Extinction rate of a population with one-way infection, hopping and pair annihilation

Each site of an infinite chain is empty (0) or holds a particle (1). Strings of adjacent sites change as follows:
1 → 0 at rate 1
10 → 11 at rate 1.5
10 → 01 and 01 → 10 at rate 0.5 each
11 → 00 at rate 1
Bound the gap α above the empty state: the supremum of the rates at which the mean particle number decays exponentially from every finite start.

Bounds are rounded outwards (lower ones down, upper ones up). The percentage width comes from the printed bounds.

Let [w] count the occurrences of a pattern w, with * for any site, and let a prime denote the expected rate of change. Empty sites can be eliminated, as in [10] = [1] − [11]. Then
[1]′ = 0.5[1] − 3.5[11]
[11]′ = 1.5[1] − 5.5[11] + 2.5[1*1] − 3.5[111]
[1*1]′ = 2.5[11] − 4[1*1] − 3.5[111] + 2.5[1**1] − [1*11] − 2.5[11*1]
[111]′ = 1.5[11] + 1.5[1*1] − 9[111] + 2[1*11] + 0.5[11*1] − 3.5[1111]

Lower bounds. These equations need not close. It is enough to find a combination F, at least a multiple of the particle number, with F′ ≤ −γF in every finite configuration; then α ≥ γ.
- F = [1] has F′ = 0.5[1] − 3.5[11]. On the configurations 1, 11, 101, 111, 1001, 1011, 1101, 1111, −F′/F is −0.50, 1.25, −0.50, 1.83, −0.50, 0.67, 0.67, 2.13. In general −F′ + 0.5F = 3.5[11] ≥ 0, which does not show decay.
- F = 30[1] − 17[11] = 13[1] + 17[01] has F′ = −10.5[1] − 11.5[11] − 42.5[1*1] + 59.5[111]. On the configurations 1, 11, 101, 111, 1001, 1011, 1101, 1111, −F′/F is 0.35, 0.76, 1.06, 0.67, 0.35, 1.17, 1.17, 0.62. In general −F′ − 0.35F = 0.45[11] + 17[011] + 42.5[101] ≥ 0, so α ≥ 0.35.
- F = 50[1] − 36[11] − 12[1*1] + 17[111] = 19[1] + 14[01] + 12[001] + 5[010] has F′ = −29[1] + 18.5[11] − 16.5[1*1] + 15[111] − 30[1**1] + 46[1*11] + 38.5[11*1] − 59.5[1111]. On the configurations 1, 11, 101, 111, 1001, 1011, 1101, 1111, −F′/F is 0.58, 0.62, 0.85, 0.62, 0.88, 0.68, 0.75, 0.67. In general −F′ − 0.58F = 1.16[11] + 1.04[0011] + 8.5[0101] + 0.18[0110] + 30[1001] + 14.96[1010] + 4.82[1111] ≥ 0, so α ≥ 0.58.

Upper bounds. Ending the process once its particles span more than 3 sites only speeds the decay. The shapes 1, 11, 101, 111 then have the generator G = [[−2.5,1.5,0,0], [2,−5.5,1,1.5], [2,1,−7,1.5], [2,2,1,−7.5]]. The vector f = (36, 31, 24, 25) has −Gf = (43.5, 37, 27.5, 29.5) ≤ 1.21f, so α ≤ 1.21. Widths 2, 4, 6, 9, 12 with f optimized give 1.71, 0.965, 0.769, 0.687, 0.6678 (the last in 5 s).

An F with F′ ≥ −γF likewise gives α ≤ γ. Linear programs over the patterns up to each length, verified in integers, give:
length | α ≥ | α ≤ | seconds
1 | fails (≈ −0.50) | 3.00 | 0.2
2 | 0.354 | 1.58 | 0.2
3 | 0.594 | 1.09 | 0.2
4 | 0.642 | 0.862 | 0.2
5 | 0.657 | 0.765 | 0.3
6 | 0.6604 | 0.720 | 0.5
8 | 0.6616 | 0.682 | 6

So 0.6616 ≤ α ≤ 0.6678, a width of 0.93% of the upper bound. Of the lengths tried, 2 is the first to prove exponential extinction.